Bounds on the lowest ²Σ⁺ and ⁴Σ⁺ levels of BeH₂³⁺ (line with spacings R and 2R, R = 1.25 bohr)

Three electrons move in the continuum around fixed nuclei: H(1), H(2) and Be lie on a line in that order, with spacings R and 2R, where R = 1.25. In atomic units Ĥ = h₁ + h₂ + h₃ + 1/r₁₂ + 1/r₁₃ + 1/r₂₃, with h = −∇²/2 − 1/r_H(1) − 1/r_H(2) − 4/r_Be. Energies omit the nuclear repulsion, 1/1.25 + 4/2.5 + 4/3.75 ≈ 3.467. The point group is C∞v, of whose rotations about the z axis only multiples of 45° are used to sort the states. In each of the sectors ²Σ⁺ (totally symmetric) and ⁴Σ⁺, the levels are E₀ ≤ E₁ ≤ …, with each multiplet counted once. Enclose E₀.

Bounds are rounded outwards (lower ones and ρ down, upper ones up). Percentage gaps come from the printed numbers.

The simplest bound unites the centres. With the hydrogen-like g_A = −∇²/2 − 6/r_A, h = (1/6)g_H(1) + (1/6)g_H(2) + (2/3)g_Be, so dropping the repulsion and filling each g's shells gives at least −40.5 for doublets (1s² 2s) and −27 for quartets (1s 2s 2p). The states of h below −1.15 are counted by the eigenvalues above 1 of its Birman–Schwinger kernel. Expanding that in 1518 Sturmians, with a bound on the rest, shows that eigenvalue number 19 is at most 0.951, so there are only 18: 8×σ + 4×π + δ. Gaussian orbitals |i⟩ approximate those, and 3×π + 7×σ + δ more allow for correlation. Bounds on their residuals prove h ≥ Σ eᵢ|i⟩⟨i| − 1.15(1 − P), where P projects on all 33. These are the main ones used below, with their radius about the centre of charge, their mean inverse distance from each kind of centre (which shows where they sit) and their e:

orbital | √⟨r²⟩ | ⟨1/r_H(1)⟩ | ⟨1/r_H(2)⟩ | ⟨1/r_Be⟩ | e
1σ | 1.12 | 0.27 | 0.40 | 4.00 | −8.669
2σ | 1.41 | 0.49 | 0.87 | 0.76 | −3.006
1π | 1.64 | 0.27 | 0.39 | 1.00 | −2.649
3σ | 2.15 | 0.22 | 0.31 | 1.03 | −2.528
4σ | 2.1 | 0.86 | 0.97 | 0.61 | −2.474
5σ | 2.7 | 0.82 | 0.72 | 0.44 | −1.656
1δ | 2.6 | 0.26 | 0.35 | 0.47 | −1.458

Without repulsion a configuration has its bare energy, the sum of its e. Bazley's projection restores part of the repulsion: by Cauchy–Schwarz, 1/r₁₂ is at least the operator that is (Q r₁₂ Q)⁻¹ on a set Q of orbital pairs and 0 elsewhere. One use of it is to split Ĥ into pairs, as half the sum of hᵢ + hⱼ + 2/rᵢⱼ. Each term is then above −10.707 (³Σ⁺) as a triplet and −13.151 (¹Σ⁺) as a singlet. That gives (3/4)(−10.707 − 13.151) ≥ −17.894 for doublets, which have on average 3/2 pairs of each kind, and (3/2)(−10.707) ≥ −16.061 for quartets, whose three pairs are all triplets. With the three projected repulsions kept together, a state with an electron outside P is only known to lie above the other two electrons' bound plus that electron's −1.15. That is a ceiling on the bounds, at −15.143 − 1.15 = −16.293 for doublets and −11.122 − 1.15 = −12.272 for quartets. With all pairs in Q, the sectors with the lowest bounds are:

sector | lowest configuration | bare | configurations | E₀ ≥
²Σ⁺ | (1σ)² 2σ | −8.669 − 8.669 − 3.006 = −20.344 | 2013 | −17.179
²Π | (1σ)² 1π | −8.669 − 8.669 − 2.649 = −19.987 | 2394 | −16.327
²Δ | (1σ)² 1δ | −8.669 − 8.669 − 1.458 = −18.796 | 1391 | ceiling
⁴Σ⁺ | 1σ 2σ 3σ | −8.669 − 3.006 − 2.528 = −14.203 | 827 | −12.650
⁴Π | 1σ 2σ 1π | −8.669 − 3.006 − 2.649 = −14.324 | 1120 | −12.572
⁴Σ⁻ | 1σ (1π)² | −8.669 − 2.649 − 2.649 = −13.967 | 507 | ceiling
⁴Δ | 1σ 2σ 1δ | −8.669 − 3.006 − 1.458 = −13.133 | 625 | ceiling
⁴Φ | 1σ 1π 1δ | −8.669 − 2.649 − 1.458 = −12.776 | 259 | ceiling

The next bare energies in ²Σ⁺ are (1σ)² 3σ at −19.866, (1σ)² 4σ at −19.812 and (1σ)² 5σ at −18.994. The next bare energies in ⁴Σ⁺ are 1σ 2σ 4σ at −14.149, 1σ 3σ 4σ at −13.671 and 1σ 2σ 5σ at −13.331. With Q limited to pairs of the lowest orbitals (36 s in all), the ceiling and the first two levels' bounds are:

orbitals | ²Σ⁺ ceiling | E₀ ≥ | E₁ ≥ | ⁴Σ⁺ ceiling | E₀ ≥ | E₁ ≥
2 | −16.649 | −18.028 | −17.974 | −12.469 | −13.673 | −13.668
4 | −16.645 | −18.024 | −17.970 | −12.348 | −13.673 | −13.668
5 | −16.615 | −17.940 | −17.393 | −12.294 | −13.613 | −12.973
8 | −16.603 | −17.501 | −17.110 | −12.288 | −12.795 | −12.737
12 | −16.594 | −17.486 | −16.856 | −12.283 | −12.706 | −12.608
18 | −16.585 | −17.477 | −16.844 | −12.282 | −12.699 | −12.595
25 | −16.535 | −17.424 | −16.784 | −12.277 | −12.676 | −12.569
33 | −16.293 | −17.179 | −16.521 | −12.272 | −12.650 | −12.541

For a normalized ψ of K symmetrized correlated Gaussians, λ = ⟨Ĥ⟩ is an upper bound and r = (Ĥ − λ)ψ is the residual. If λ < ρ ≤ E₁, then (Ĥ − E₀)(Ĥ − ρ) ≥ 0, which gives Temple's E₀ ≥ λ − ‖r‖²/(ρ − λ). Even with half its kinetic energy, h is certified to stay above −18.5. So with T the electrons' kinetic energy and any s > 0, Ĥ + c ≥ (T + s)/2 for c = 55.5 + s/2. Dividing the product by Ĥ + c discounts the residual's short wavelengths, and gives the weighted bound E₀ ≥ λ − μ(ρ + c)/(ρ − λ) for a certified μ ≥ 2⟨r|(T + s)⁻¹|r⟩. Both norms are rounded up far enough to cover the rounding of λ.

²Σ⁺ has ρ = −16.521, s = 20 and c = 65.5:

K | λ | ‖r‖² | μ | Temple's bound | weighted bound | seconds
4 | −16.814 | 83.0 | 0.261 | −300.1 | −60.444 | 0.3
8 | −16.950 | 43.7 | 0.0873 | −118.9 | −26.918 | 0.5
16 | −16.996 | 39.5 | 0.0378 | −100.2 | −20.894 | 0.9
32 | −17.014 | 20.0 | 0.0122 | −57.6 | −18.227 | 2.7
64 | −17.020 | 10.4 | 0.00251 | −37.9 | −17.267 | 11
128 | −17.0216 | 5.08 | 0.000447 | −27.2 | −17.0654 | 41
256 | −17.02183 | 2.92 | 6.79×10⁻⁵ | −22.86 | −17.02848 | 150

In the last row ρ − λ = 0.50083, so the weighted bound subtracts 6.79×10⁻⁵·48.979/0.50083 ≤ 0.00665.

⁴Σ⁺ has ρ = −12.541, s = 20 and c = 65.5:

K | λ | ‖r‖² | μ | Temple's bound | weighted bound | seconds
4 | −12.464 | 55.1 | 0.144 | no bound | no bound | 0.2
8 | −12.547 | 37.5 | 0.0659 | −6262.6 | −594.214 | 0.4
16 | −12.599 | 26.8 | 0.0354 | −474.7 | −44.923 | 0.9
32 | −12.624 | 18.7 | 0.0162 | −238.0 | −22.961 | 2.5
64 | −12.632 | 10.5 | 0.00491 | −128.1 | −15.490 | 9.9
128 | −12.635 | 5.38 | 0.00125 | −69.9 | −13.340 | 34
256 | −12.636 | 2.80 | 0.000238 | −42.2 | −12.769 | 140

In the last row ρ − λ = 0.095, so the weighted bound subtracts 0.000238·52.959/0.095 ≤ 0.133.

Here are the lower bounds together. In brackets is each one's gap to the best upper bound, relative to the ionization energy (the ion's ground energy, from a separate trial function, less this level's upper bound: −14.990 + 17.021 = 2.031 for ²Σ⁺) and the mean electron repulsion (1.388 for ⁴Σ⁺).

method | ²Σ⁺ | ⁴Σ⁺
united centres | −40.5 (1156%) | −27 (1035%)
bare | −20.344 (164%) | −14.203 (113%)
pairs | −17.894 (43%) | −16.061 (247%)
Bazley, 33 orbitals | −17.179 (7.7%) | −12.650 (1.0%)
Temple | −22.86 (287%) | −42.2 (2130%)
weighted | −17.02848 (0.33%) | −12.769 (9.6%)
E₀ ∈ | [−17.02848, −17.02183] | [−12.650, −12.636]

⁴Σ⁺ − ²Σ⁺ is in [4.37183, 4.39248], and the first row whose bound on ⁴Σ⁺ proves that order is "bare". Adding at least 3.466 for the centres puts ²Σ⁺ above −13.563, at least 0.534 above separated ground-state Be²⁺ + H + H⁺ (at most −(4 − 5/16)² − 1/2 ≤ −14.097, by a screened 1s² trial function). The lowest doublet is ²Σ⁺, as the same methods give ²Π ≥ −16.327 and at least −16.293 in every other sector. The lowest quartet is ⁴Σ⁺, as the same methods give ⁴Π ≥ −12.572 and at least −12.272 in every other sector. The last trial functions have these means, which are not bounds (Σ runs over the electrons or their pairs, and equivalent centres are averaged):

state | kinetic energy | r₁₂ | Σ1/rᵢⱼ | Σ1/r_H(1) | Σ1/r_H(2) | Σ1/r_Be
²Σ⁺ | 14.514 | 2.16 | 2.948 | 1.457 | 1.993 | 7.758
⁴Σ⁺ | 10.340 | 2.67 | 1.388 | 1.623 | 2.031 | 5.178